Order of two Bloch levels at Γ in a hexagonal lattice with space group P6₃/m

A particle in the infinite continuum has H = −∇² + V, with

V = −0.2 C₁ − 0.1 C₂ + 0.1 C₃
C₁ = cos x + cos y + cos(x − y)
C₂ = [sin x − sin y − sin(x − y)] sin z
C₃ = [sin(2x − y) − sin(x − 2y) − sin(x + y)] sin z

The coordinates are the phases bᵢ·r of the cell's reciprocal basis, so ∇² = ∂x² + ∂x∂y + ∂y² + 1.5∂z², with energies in units of ħ²b₁²/2m. Reciprocal vectors G = (h, j, l) have integer entries, and |G|² = h² + hj + j² + 1.5l².

At Bloch vector k = (0, 0, 0), sector A is even under (x, y, z) → (−x, −y, −z) and (−x + y, −x, −z + π). Sector B is even under (−x + y, −x, −z + π), and odd under (−x, −y, −z). Bound their lowest levels, E_A and E_B, and Δ = E_B − E_A.

Bounds are rounded outwards (lower ones down, upper ones up), and each term in a sum's upper bound is rounded up. Percentages, and bounds on Δ for this V, come from the printed numbers.

Term by term V ≥ −(0.2×3 + 0.1×3 + 0.1×3) = −1.2, and subdividing the cell proves V ≥ v = −0.601.

Sector A has symmetrized waves of kinetic energy 0, 1, 2.5, …, of which four are needed.

function | kinetic energy t | mean square
f₁ = 1 | 0 | 1
f₂ = cos x + cos y + cos(x − y) | 1 | 3/2
f₃ = [sin x − sin y − sin(x − y)] sin z | 2.5 | 3/4
f₄ = [sin(2x − y) − sin(x − 2y) − sin(x + y)] sin z | 4.5 | 3/4

C₁f₁ = f₂
C₂f₁ = f₃
C₃f₁ = f₄
Vf₁ = −0.2 f₂ − 0.1 f₃ + 0.1 f₄

So f₁ has energy θ = 0, and squared couplings (after normalization) w₂ = 0.2²×(3/2) = 0.06, w₃ = 0.1²×(3/4) = 0.0075 and w₄ = 0.1²×(3/4) = 0.0075. W = V − v is nonnegative with mean 0.601 in f₁, so Cauchy–Schwarz gives W ≥ |Wf₁⟩⟨Wf₁|/⟨f₁, Wf₁⟩ (Aronszajn). This rank-one term lifts the lowest level of −∇² + v from −0.601 to at least E, for any E between that and the next level, 0.399, at which Σ w/(t + v − E) ≤ 0.601²/(E + 0.601) − 0.601. At E = −0.11 the left side is 0.06/0.509 + 0.0075/2.009 + 0.0075/4.009 ≤ 0.118 + 0.004 + 0.002 = 0.124 and the right is at least 0.134, so E_A ≥ −0.11. V averages −0.2 in f₂, so f₁ + u f₂ has energy (−0.6 u + 1.2 u²)/(1 + 1.5 u²), and u = 0.23 gives E_A ≤ −0.06.

Sector B starts at t = 1, 1.5, 2.5, …, of which eight are needed.

function | t | mean square
g₁ = sin x − sin y − sin(x − y) | 1 | 3/2
g₂ = sin z | 1.5 | 1/2
g₃ = [cos x + cos y + cos(x − y)] sin z | 2.5 | 3/4
g₄ = sin 2x − sin 2y − sin(2x − 2y) | 4 | 3/2
g₅ = [cos(2x − y) + cos(x − 2y) + cos(x + y)] sin z | 4.5 | 3/4
g₆ = [cos 2x + cos 2y + cos(2x − 2y)] sin z | 5.5 | 3/4
g₇ = [cos(3x − y) + cos(2x − 3y) + cos(x + 2y)] sin z | 8.5 | 3/4
g₈ = [cos(3x − 2y) + cos(2x + y) + cos(x − 3y)] sin z | 8.5 | 3/4

C₁g₁ = −g₁ + (1/2) g₄
C₂g₁ = (3/2) g₂ − g₃ + g₅ − (1/2) g₆
C₃g₁ = −(1/2) g₇ + (1/2) g₈
Vg₁ = 0.2 g₁ − 0.15 g₂ + 0.1 g₃ − 0.1 g₄ − 0.1 g₅ + 0.05 g₆ − 0.05 g₇ + 0.05 g₈

Here θ = 1 + 0.2 = 1.2, and w₂ = 0.15²/3 = 0.0075, w₃ = 0.1²/2 = 0.005, w₄ = 0.1² = 0.01, w₅ = 0.1²/2 = 0.005, w₆ = 0.05²/2 = 0.00125, w₇ = 0.05²/2 = 0.00125 and w₈ = 0.05²/2 = 0.00125. Now W has mean 0.801, and E = 0.88 lies between 0.399 and 0.899. The sum is 0.0075/0.019 + 0.005/1.019 + 0.01/2.519 + 0.005/3.019 + 0.00125/4.019 + 0.0025/7.019 ≤ 0.395 + 0.005 + 0.004 + 0.002 + 0.001 + 0.001 = 0.408, against 0.801²/0.481 − 0.801 ≥ 0.532, so E_B ≥ 0.88. V averages 0 in g₂, so g₁ + u g₂ has energy (1.2 − 0.1 u + 0.5 u²)/(1 + (1/3) u²), and u = 0.46 gives E_B ≤ 1.18.

So far 0.94 ≤ Δ ≤ 1.29, which already puts A lower. Now let P project on a sector's n functions of least kinetic energy, listed above or not. Ritz's upper bound ignores the rest. Schur's lower bound keeps the couplings to them, but lowers V to −0.601 among them. Aronszajn's lowers W = V + 0.601 ≥ 0 to WP(PWP)⁻¹PW, and also bounds the second level, which Temple's inequality needs.

sector | n | Ritz (upper) | Schur | Aronszajn | Temple | (upper − best lower)/splitting | time
A | 1 | 0.00 | −0.13 | −0.11 | −0.13 | 8.8% | 4 ms
A | 3 | −0.0705 | −0.0738 | −0.0737 | −0.0827 | 0.26% | 4 ms
A | 7 | −0.073259 | −0.073297 | −0.073297 | −0.073572 | 0.0031% | 4 ms
A | 16 | −0.07329371 | −0.07329409 | −0.07329409 | −0.07329900 | 3.1×10⁻⁵% | 5 ms
B | 1 | 1.20 | 0.87 | 0.88 | −1.98 | 26% | 5 ms
B | 3 | 1.1768 | 1.1697 | 1.1699 | 1.1065 | 0.55% | 4 ms
B | 7 | 1.17174 | 1.17126 | 1.17126 | 1.16012 | 0.039% | 5 ms
B | 16 | 1.17130556 | 1.17130481 | 1.17130481 | 1.17127113 | 6.0×10⁻⁵% | 5 ms

Hence 1.24459852 ≤ Δ ≤ 1.24459965, and A is lower. Among all the levels at this k (uncertified), E_A is band 1 and E_B is band 7.

First-order perturbation theory gives Δ = 1.2. Second order gives 0 − 0.06/1 − 0.0075/2.5 − 0.0075/4.5 ≈ −0.0647 for A, which is provably too high, by about 0.69% of |Δ|. For B it gives 1.2 − 0.0075/0.5 − 0.005/1.5 − 0.01/3 − 0.005/3.5 − 0.00125/4.5 − 0.0025/7.5 ≈ 1.1763, which is provably too high, by about 0.40% of |Δ|.

By Hellmann–Feynman, ⟨C⟩ is a level's slope in that term's amplitude. Every term has mean 0 in f₁. The means in the converged states are uncertified, and the last column is proved.

term | mean in state A | in g₁ | in state B | Δ without the term
C₁ | 0.73 | −1 | −0.90 | [0.984, 0.985]
C₂ | 0.03 | 0 | 0.46 | [1.26, 1.27]
C₃ | −0.03 | 0 | −0.01 | [1.24, 1.25]